One electron on the bare nuclei of C₃H₂ClF₃ (SMILES C=C(Cl)C(F)(F)F)

The 9 nuclei of C₃H₂ClF₃ are fixed by this idealized Z-matrix, in bohr and degrees:
C1
C2 C1 2.55
Cl3 C2 3.3 C1 119
C4 C2 2.85 C1 126 Cl3 180
F5 C4 2.55 C2 112 C1 −120
F6 C4 2.55 C2 112 C1 0
F7 C4 2.55 C2 112 C1 120
H8 C1 2.05 C2 122 Cl3 0
H9 C1 2.05 C2 121 Cl3 180
One nonrelativistic electron in ℝ³ has H = −½Δ − Σ Zᵢ/rᵢ in atomic units. We enclose the deepest levels of this ion, C₃H₂ClF₃⁶³⁺.

Bounds are rounded outwards (lower ones down, upper ones up). Percentages come from the printed numbers.

Near a nucleus Z, the other 8 attract by Φ + U₁ + U₂ + …, where the multipole Uₗ has the angular mean square (Mₗrˡ)²/(2l+1), so M₁ is the field. Its 1s level should be near e = −Z²/2 − Φ. Distances are shown rounded, but all sums use them unrounded.
Cl3: Φ = 6/5.05 + 6/3.3 + 6/5.19 + 2×9/5.87 + 9/7.46 + 1/5.36 + 1/6.98 ≈ 8.761, so e ≈ −153.261. The fields, 0.55 from C2, 0.26 from F5, 0.26 from F7, 0.23 from C1 and 4 more, combine to M₁ = 1.54; M₂ = 0.275 and M₃ = 0.058.
F5 and F7: Φ = 6/6.55 + 6/4.48 + 17/5.87 + 6/2.55 + 2×9/4.10 + 1/8.24 + 1/7.13 ≈ 12.160, so e ≈ −52.660. The fields at F5, 0.92 from C4, 0.54 from F6, 0.54 from F7, 0.49 from Cl3 and 4 more, combine to M₁ = 2.42; M₂ = 0.515 and M₃ = 0.144.
F6: Φ = 6/5.31 + 6/4.48 + 17/7.46 + 6/2.55 + 2×9/4.10 + 1/7.36 + 1/4.77 ≈ 11.840, so e ≈ −52.340. The fields, 0.92 from C4, 0.54 from F5, 0.54 from F7, 0.31 from Cl3 and 4 more, combine to M₁ = 2.42; M₂ = 0.535 and M₃ = 0.151.

Cutting space into disjoint balls and their exterior, with Neumann conditions, lowers every level. For a nucleus alone in a ball of radius d, the slopes of hydrogen's regular s and p solutions at Zd give floors, in units of Z²: Cl (d = 0.9) has its first two levels above −0.501×289 and −0.126×289; F (d = 1) has its first two levels above −0.501×81 and −0.149×81; C (d = 0.7) has no level under −0.522×36; H (d = 0.6) has no level under −2.557. In Cl3's ball the others attract by at most Σ Z/(distance − 0.9) ≈ 6/4.15 + 6/2.4 + 6/4.29 + 2×9/4.97 + 9/6.56 + 1/4.46 + 1/6.08, which rounds up to 10.8. The exterior's potential is harmonic, so it is lowest on some ball's surface. For each ball, here are that attraction, the floors under its first two levels, and the floor under the potential on its surface.
ball | others | first | second | surface
C1 | 15.2 | −34.0 | – | −23.8
C2 | 20.4 | −39.2 | – | −29.0
Cl3 | 10.8 | −155.6 | −47.3 | −29.7
C4 | 23.1 | −41.9 | – | −31.7
F5, F7 | 16.3 | −56.9 | −28.4 | −25.3
F6 | 15.9 | −56.5 | −28.0 | −24.9
H9 (the worst H) | 15.1 | −17.7 | – | −16.8
So at most 4 levels lie under ρ = −47.3, set by Cl3's second level, and the ground energy is at least −155.6, against −2048 for the united atom. The balls tried give no ρ a full hartree above the 1s levels of C, so those aren't enclosed.

With that count, Temple's lower bound lies about σ²/(−47.3 − e) under the energy of a trial function with variance σ². A plain 1s has σ² ≈ M₁²/Z² + 9M₂²/2Z⁴ + 45M₃²/Z⁶. The factor 1 + Σ Uₗ(1/(lZ²) + r/((l+1)Z)), over l ≤ L, cancels those multipoles and gains about 9M₁²/4Z⁴ + 15M₂²/2Z⁶ + 525M₃²/8Z⁸.
Cl3: σ² ≈ 1.54²/289 + 0.275²/18560 + 0.058²/536390 ≈ 0.0082, and with every remainder bounded it is at most 0.0082, costing 0.0082/106 = 7.7×10⁻⁵. Polarizing gains 6.4×10⁻⁵ + 2.3×10⁻⁸ + 3.2×10⁻¹¹, and leaves σ² ≤ 4.6×10⁻⁶, 3.7×10⁻⁸, 3.0×10⁻⁸ for L = 1, 2, 3.
F5 and F7: σ² ≈ 2.42²/81 + 0.515²/1458 + 0.144²/11810 ≈ 0.072, and with every remainder bounded it is at most 0.073, costing 0.073/5.36 = 0.014. Polarizing gains 0.0020 + 3.7×10⁻⁶ + 3.2×10⁻⁸, and leaves σ² ≤ 0.00031, 3.3×10⁻⁵, 3.0×10⁻⁵ for L = 1, 2, 3.
F6: σ² ≈ 2.42²/81 + 0.535²/1458 + 0.151²/11810 ≈ 0.072, and with every remainder bounded it is at most 0.073, costing 0.073/5.04 = 0.014. Polarizing gains 0.0020 + 4.0×10⁻⁶ + 3.5×10⁻⁸, and leaves σ² ≤ 0.00033, 3.3×10⁻⁵, 3.0×10⁻⁵ for L = 1, 2, 3.

Lehmann's method treats the 4 functions together: if (H−λ)(H−ρ) is negative on the span of m of them, m levels lie between λ and ρ. Terms between sites are bounded by Cauchy–Schwarz. This and Ritz's upper bounds take 0.4 s of interval arithmetic. The table has each level's enclosure without polarization, its widths before rounding as L grows, and the best enclosure.
level | near | L=0 | widths at L=1, 2, 3 | best | width/Φ
1 | Cl3 | [−153.260792, −153.260714] | 4×10⁻⁸, 3×10⁻¹⁰, 2×10⁻¹⁰ | [−153.260778083, −153.260778081] | 2×10⁻⁸%
2 | F5/F7 | [−52.674, −52.660] | 6×10⁻⁵, 5×10⁻⁶, 5×10⁻⁶ | [−52.662131, −52.662125] | 5×10⁻⁵%
3 | F5/F7 | [−52.674, −52.660] | 6×10⁻⁵, 5×10⁻⁶, 5×10⁻⁶ | [−52.662131, −52.662125] | 5×10⁻⁵%
4 | F6 | [−52.355, −52.339] | 6×10⁻⁵, 6×10⁻⁶, 5×10⁻⁶ | [−52.341897, −52.341891] | 5×10⁻⁵%

F5 and F7, 4.10 apart, have an element of H − e of at most 2×10⁻⁹ between their functions. Levels 2 and 3 aren't resolved, and differ by at most 6.0×10⁻⁶. The F levels spread over at least 0.320, from F5/F7 up to F6. To more digits F6's e is in [−52.3398801, −52.3398800], so level 4 lies between 0.00201 and 0.00202 below it. The balls' −155.6 was 1.5% too low.